From D towards DQG, one inequality at a time: cyclopentadienone (C₅H₄O), (6e, 6o)

The model geometry is planar C2v, with these bond lengths in Å: C1–O 1.20; C1–C2, C1–C5 1.50; C2–C3, C4–C5 1.33; C3–C4 1.48; C2–H1, C5–H4 1.07; C3–H2, C4–H3 1.08. Angles: C5–C1–C2 105°, H1–C2–C1 123°, H2–C3–C2 128°. H is the Coulomb Hamiltonian of 6 electrons in the 6 natural orbitals of a ¹A₁ CASSCF/cc-pVDZ solution, with 18 inner orbitals (11 a₁, 7 b₂) kept full. This finite model is defined by its integrals in double precision, and its lower bounds say nothing about the continuum.

Orbitals (C2v labels; main atomic weights):
1 (b₁): π(C–O, C–C); C3/C4 2p 30%, C2/C5 2p 29%, C1 2p 24%
2 (b₁): π(C1–O, C3–C4); O 2p 46%, C3/C4 2p 30%
3 (a₂): π(C2–C3, C4–C5); C2/C5 2p 63%, C3/C4 2p 36%
4 (b₁): mixed π; C3/C4 2p 36%, C2/C5 2p 34%
5 (a₂): π*(C–C); C3/C4 2p 63%, C2/C5 2p 36%
6 (b₁): π*(C–O, C–C); C1 2p 46%, C2/C5 2p 26%

The determinant Φ with occupations |222000⟩ lies at −266.5008 hartree. E is H's lowest singlet eigenvalue, in millihartree (mEh) from there, and −E will be called the correlation energy. Starting from the D lower bound, how much does each short violated inequality of type Q or G buy?

Energy bounds are rounded outwards (lower ones down, upper ones up). The gaps and percentages that follow come from the printed numbers.

⟨H⟩ is linear in the one- and two-electron density matrices (the moments), so its minimum under conditions that every state obeys is a lower bound, here certified in interval arithmetic. The minimizing moments are called the optimum. With annihilators a, occupations n = a†a and their total N, ⟨B†B⟩ ≥ 0 for any linear combination B of monomials aa (D), a†a† (Q) or a†a (G). The moments are spin-invariant, and obey the sum rules ⟨X(N − 6)⟩ = ⟨XS_z⟩ = 0 for X = 1 or a†a.

Full CI (95 ¹A₁ functions) gives a state Ψ with the leading weights |222000⟩ 0.876, |220200⟩ 0.017, |121110⟩ 0.017, |211110⟩ 0.015, |202200⟩ 0.014, |112101⟩ 0.012 and occupations 1.943, 1.908, 1.892, 0.135, 0.065, 0.056. Ψ proves E ≤ −92.42 and is numerically exact, so a lower bound's gap to that is its own slack. D gives E ≥ −1716.8, a gap of 1758% of the correlation energy, and DQG gives E ≥ −97.60 (5.6%, in 0.06 s). Each step below finds a few monomials that expose a violation in the last optimum, imposes the condition on all their combinations (a small block of its matrix), and minimizes again. Progress is given as a share of the way from D to DQG. Moments are uncertified, and those of the D optimum include the occupations 2.553, 2.911, 0.001, 0.444, 0.001, 0.090.

Step 1. The optimum violates G on orbitals 1 [π(C–O, C–C)] and 2 [π(C1–O, C3–C4)]. Take B₁ = a†₁↑a₂↓ and B₂ = a†₂↑a₁↓.
rounded mean of | Ψ | D
B₁†B₁ = (1−n₁↑)n₂↓ = n₂↓ − n₁↑n₂↓ | 0.018 | 0.086
B₂†B₂ = n₁↓(1−n₂↑) = n₁↓ − n₁↓n₂↑ | 0.036 | −0.093
B₁†B₂ = a†₂↓a₁↑a†₂↑a₁↓ = −a†₂↑a†₂↓a₁↓a₁↑ | −0.013 | 2.337
The last column's −0.093 for B₂ is already impossible, and the cross term makes it worse. For B = B₁ − B₂, ⟨B†B⟩ = 0.086 − 0.093 − 2×2.337 = −4.681, against 0.080 in Ψ. Then E ≥ −1307.2, up by 409.6, and 25% of the way.

Step 2. The optimum violates Q on orbital 3 [π(C2–C3, C4–C5)]. For B = a†₃↑a†₃↓, B†B = (1−n₃↑)(1−n₃↓) = 1 − n₃↑ − n₃↓ + n₃↑n₃↓ has the mean 0.035 in Ψ, but −0.732 in that optimum. Then E ≥ −1291.4, up by 15.8, and 26% of the way.

Step 3. The optimum violates G on orbitals 1 [π(C–O, C–C)], 2 [π(C1–O, C3–C4)] and 3 [π(C2–C3, C4–C5)]. Take B₁ = a†₁↑a₃↓ and B₂ = a†₂↑a₃↓.
rounded mean of | Ψ | after step 2
B₁†B₁ = (1−n₁↑)n₃↓ = n₃↓ − n₁↑n₃↓ | 0.017 | −0.159
B₂†B₂ = (1−n₂↑)n₃↓ = n₃↓ − n₂↑n₃↓ | 0.036 | −0.227
B₁†B₂ = −n₃↓a†₂↑a₁↑ | −0.009 | 0.714
The last column's −0.227 for B₂ is already impossible, and the cross term makes it worse. For B = B₁ − B₂, ⟨B†B⟩ = −0.159 − 0.227 − 2×0.714 = −1.814, against 0.071 in Ψ. Then E ≥ −1248.0, up by 43.4, and 29% of the way.

Step 4. The optimum violates G on orbitals 1 [π(C–O, C–C)], 2 [π(C1–O, C3–C4)] and 4 [mixed π]. Take B₁ = a†₂↓a₄↓ and B₂ = a†₁↑a₂↑.
rounded mean of | Ψ | after step 3
B₁†B₁ = (1−n₂↓)n₄↓ = n₄↓ − n₂↓n₄↓ | 0.027 | −0.268
B₂†B₂ = (1−n₁↑)n₂↑ = n₂↑ − n₁↑n₂↑ | 0.027 | −0.320
B₁†B₂ = a†₄↓a₂↓a†₁↑a₂↑ = a†₁↑a†₄↓a₂↓a₂↑ | 0.000 | 1.033
The last column's −0.320 for B₂ is already impossible, and the cross term makes it worse. For B = B₁ − B₂, ⟨B†B⟩ = −0.268 − 0.320 − 2×1.033 = −2.654, against 0.054 in Ψ. Then E ≥ −998.6, up by 249.4, and 44% of the way.

Step 5. The optimum violates G on orbitals 1 [π(C–O, C–C)] and 3 [π(C2–C3, C4–C5)]. Take B₁ = a†₃↓a₁↓ and B₂ = a†₁↑a₃↑.
rounded mean of | Ψ | after step 4
B₁†B₁ = n₁↓(1−n₃↓) = n₁↓ − n₁↓n₃↓ | 0.052 | 0.146
B₂†B₂ = (1−n₁↑)n₃↑ = n₃↑ − n₁↑n₃↑ | 0.027 | −0.016
B₁†B₂ = a†₁↓a₃↓a†₁↑a₃↑ = a†₁↑a†₁↓a₃↓a₃↑ | 0.012 | −1.059
The last column's −0.016 for B₂ is already impossible, and the cross term makes it worse. For B = B₁ + B₂, ⟨B†B⟩ = 0.146 − 0.016 − 2×1.059 = −1.988, against 0.103 in Ψ. Then E ≥ −963.2, up by 35.4, and 47% of the way.

Step 6. The optimum violates G on orbital 1 [π(C–O, C–C)]. For B = a†₁↑a₁↓, B†B = (1−n₁↑)n₁↓ = n₁↓ − n₁↑n₁↓ has the mean 0.020 in Ψ, but −0.397 in that optimum. Then E ≥ −949.4, up by 13.8, and 47% of the way.

Step 7. The optimum violates G on orbitals 2 [π(C1–O, C3–C4)] and 3 [π(C2–C3, C4–C5)]. Take B₁ = a†₃↓a₂↓ and B₂ = a†₂↑a₃↑.
rounded mean of | Ψ | after step 6
B₁†B₁ = n₂↓(1−n₃↓) = n₂↓ − n₂↓n₃↓ | 0.052 | 0.131
B₂†B₂ = (1−n₂↑)n₃↑ = n₃↑ − n₂↑n₃↑ | 0.043 | −0.065
B₁†B₂ = a†₂↓a₃↓a†₂↑a₃↑ = a†₂↑a†₂↓a₃↓a₃↑ | 0.014 | −0.443
The last column's −0.065 for B₂ is already impossible, and the cross term makes it worse. For B = B₁ + B₂, ⟨B†B⟩ = 0.131 − 0.065 − 2×0.443 = −0.820, against 0.123 in Ψ. Then E ≥ −939.8, up by 9.6, and 48% of the way.

Step 8. The optimum violates G on orbitals 2 [π(C1–O, C3–C4)], 3 [π(C2–C3, C4–C5)] and 4 [mixed π]. Take B₁ = a†₄↑a₃↑ and B₂ = a†₂↑a₃↑.
rounded mean of | Ψ | after step 7
B₁†B₁ = n₃↑(1−n₄↑) = n₃↑ − n₃↑n₄↑ | 0.908 | 0.255
B₂†B₂ = (1−n₂↑)n₃↑ = n₃↑ − n₂↑n₃↑ | 0.043 | 0.025
B₁†B₂ = −n₃↑a†₂↑a₄↑ | 0.000 | −0.552
In the last column the cross term's size exceeds the Cauchy–Schwarz limit √(0.255×0.025) = 0.080. For B = B₁ + B₂, ⟨B†B⟩ = 0.255 + 0.025 − 2×0.552 = −0.824, against 0.951 in Ψ. Then E ≥ −910.0, up by 29.8, and 50% of the way.

Step 9. The optimum violates Q on orbitals 1 [π(C–O, C–C)] and 2 [π(C1–O, C3–C4)]. Take B₁ = a†₂↑a†₂↓ and B₂ = a†₁↑a†₂↓.
rounded mean of | Ψ | after step 8
B₁†B₁ = (1−n₂↑)(1−n₂↓) = 1 − n₂↑ − n₂↓ + n₂↑n₂↓ | 0.028 | 0.173
B₂†B₂ = (1−n₁↑)(1−n₂↓) = 1 − n₁↑ − n₂↓ + n₁↑n₂↓ | 0.011 | −0.082
B₁†B₂ = −(1 − n₂↓)a†₁↑a₂↑ | −0.008 | 0.439
The last column's −0.082 for B₂ is already impossible, and the cross term makes it worse. For B = B₁ − B₂, ⟨B†B⟩ = 0.173 − 0.082 − 2×0.439 = −0.787, against 0.055 in Ψ. Then E ≥ −864.3, up by 45.7, and 53% of the way.

Step 10. The optimum violates Q on orbitals 1 [π(C–O, C–C)], 2 [π(C1–O, C3–C4)] and 4 [mixed π]. Take B₁ = a†₂↑a†₄↓ and B₂ = a†₁↑a†₂↓.
rounded mean of | Ψ | after step 9
B₁†B₁ = (1−n₂↑)(1−n₄↓) = 1 − n₂↑ − n₄↓ + n₂↑n₄↓ | 0.020 | 0.073
B₂†B₂ = (1−n₁↑)(1−n₂↓) = 1 − n₁↑ − n₂↓ + n₁↑n₂↓ | 0.011 | 0.029
B₁†B₂ = a₄↓a₂↑a†₁↑a†₂↓ = a†₁↑a†₂↓a₄↓a₂↑ | 0.001 | 0.413
In the last column the cross term's size exceeds the Cauchy–Schwarz limit √(0.073×0.029) = 0.046. For B = B₁ − B₂, ⟨B†B⟩ = 0.073 + 0.029 − 2×0.413 = −0.724, against 0.029 in Ψ. Then E ≥ −803.1, up by 61.2, and 56% of the way.

Some later steps, taken in the same way:
step | type | the block's lowest eigenvalue | E ≥ | of the way | gap over −E
15 | G | −0.21 | −692.5 | 63% | 649%
20 | G | −0.30 | −614.9 | 68% | 565%
30 | G | −0.12 | −552.5 | 72% | 498%
40 | Q | −0.15 | −499.8 | 75% | 441%

At step 10, withdrawing the block of step 1, 2, 3, 4, 5, 6, 7, 8, 9 or 10 would cost 91.0, 17.8, 28.5, 93.7, 79.9, 3.7, 0.1, 23.1, 82.5 or 61.2 mEh. After step 40, the whole matrices still have an eigenvalue of −0.57 in Q and −1.5 in G.